The Hartree–Fock weight in the As²⁺ ion, from energy moments

As²⁺ is a free ion. Ĥ is the Coulomb Hamiltonian of 3 electrons in all 22 aug-cc-pVDZ orbitals outside a frozen core of 28 electrons, where Hartree–Fock (ROHF) fills 4s² 4p¹. Its rounded integrals define a finite-basis problem, not the continuum one. Energies are in mEh, with totals counted from E(ROHF) = −2233.155 Eh. The spin-averaged Fock levels are 4s −1360, 4p −788/−637, 5s −303, 5p −229/−226, 4d −225/−218/−215, 6p 109/115, 6s 115 and 5d 285/296/300. Percentages are uncertified weights of vectors in excitations i → a of the ROHF determinant (only the largest are listed).

ψ is the lowest of 461 ²B₁u states (in D₂h), with energy E₀. Bound w = |⟨Φ|ψ⟩|², for the ROHF determinant Φ, from its Lanczos coefficients a_k (diagonal) and b_k, which encode its energy moments, and a sharp floor under the second level. Bounds are rounded outwards. Widths are taken from the printed bounds; other table entries, intermediate steps and diagnostics use unrounded values.

As exceptions, (V/D)², the share of the variance and the share of the slack come from the printed numbers.

The second ²B₁u level (87% 4p → 5p), rounded down, is β = 537. A verified Cholesky factorization of Ĥ − β plus a rank-one term proves that only ψ lies below it (this step needs the whole matrix, and is not timed below). So w is Φ's whole weight below 537. These are the heaviest excitations in ψ, each with the norm V and mean energy D of its part of ĤΦ, and the first-order weight (V/D)² (all uncertified):
excitation | coupling V | energy D | (V/D)² | weight in ψ
4s² → 4p² | 129 | 858 | 0.023 | 0.020
4s → 4d | 101 | 1005 | 0.010 | 0.010
4s → 5d | 122 | 1450 | 0.0071 | 0.0074
4s² → 4p 6p | 81 | 1693 | 0.0023 | 0.0029
4s² → 4p 5p | 48 | 1433 | 0.0011 | 0.0015

Their V² make up 73% of the variance, b₁² = 263.27². With a₁ = 0, Cantelli's inequality gives w ≥ 537²/(537² + 263.27²) ≈ 0.806. Next, a₂ = 1458.81, so the Ritz values are 729.405 ∓ √(729.405² + 263.27²) = −46.06 and 1504.87. As E₀ is below the first, averaging (Ĥ − 1504.87)² in Φ gives w ≤ (263.27² + 1504.87²)/1550.93² ≈ 0.971 (Gauss). For the other side, the pivots of the Lanczos matrix minus β start from d₁ = −537, with d₂ = 1458.81 − 537 + 263.27²/537 = 1050.9. Closing the chain with a* = β + b₂²/d₂ = 537 + 634.13²/1050.9 = 919.6 makes β an eigenvalue, with the levels −62.4, 537 and 1903.8 (Gauss–Radau) and the lowest eigenvector (1, −0.2368, 0.1529). No spectrum with these moments has less weight below β (Chebyshev–Markov–Stieltjes), so w ≥ 1/(1 + 0.2368² + 0.1529²) ≈ 0.926.

Repeating this for 6 steps (1 ms to find a_k and b_k), the lowest levels also enclose E₀ (Lehmann, Ritz). The last column uses the uncertified w = 0.95370:
k | a_k | b_k | d_k | a* | E₀ ≥ | E₀ ≤ | w ≥ | w ≤ | width/(1 − w)
1 | 0 | 263 | −537 | 408 | −129.1 | 0 | 0.806 | 1 | 4.2
2 | 1459 | 634 | 1051 | 920 | −62.4 | −46.0 | 0.926 | 0.971 | 0.97
3 | 1921 | 637 | 1002 | 942 | −55.2 | −52.9 | 0.9488 | 0.9573 | 0.18
4 | 1930 | 682 | 988 | 1007 | −54.23 | −53.91 | 0.9527 | 0.9544 | 0.037
5 | 2310 | 802 | 1303 | 1031 | −54.077 | −54.030 | 0.95352 | 0.95382 | 0.0065
6 | 2295 | 866 | 1263 | 1131 | −54.0558 | −54.0478 | 0.953664 | 0.953722 | 0.0013

At k = 3, 58% of the slack is in the lower bound, whose spectrum puts 0.022 at 537. The true second level has 2.1×10⁻⁵, and the heaviest excited levels have 0.0083 at 747 (29% 4s → 5s), 0.0078 at 759 (44% 4s → 5s) and 0.014 at 988 (82% 4s → 4d), uncertified. Lowering β to 241 or 64 would leave w ≥ 0.931 or 0.843. Knowing E₀ = −54.05 would give Eckart's w ≥ 537/591.05 ≈ 0.908, and Gordon's w ≤ 1/(1 + (54.05/263.27)²) ≈ 0.960, and then [0.9478, 0.9545] at k = 2, [0.95292, 0.95379] at k = 3 and [0.95358, 0.95372] at k = 4.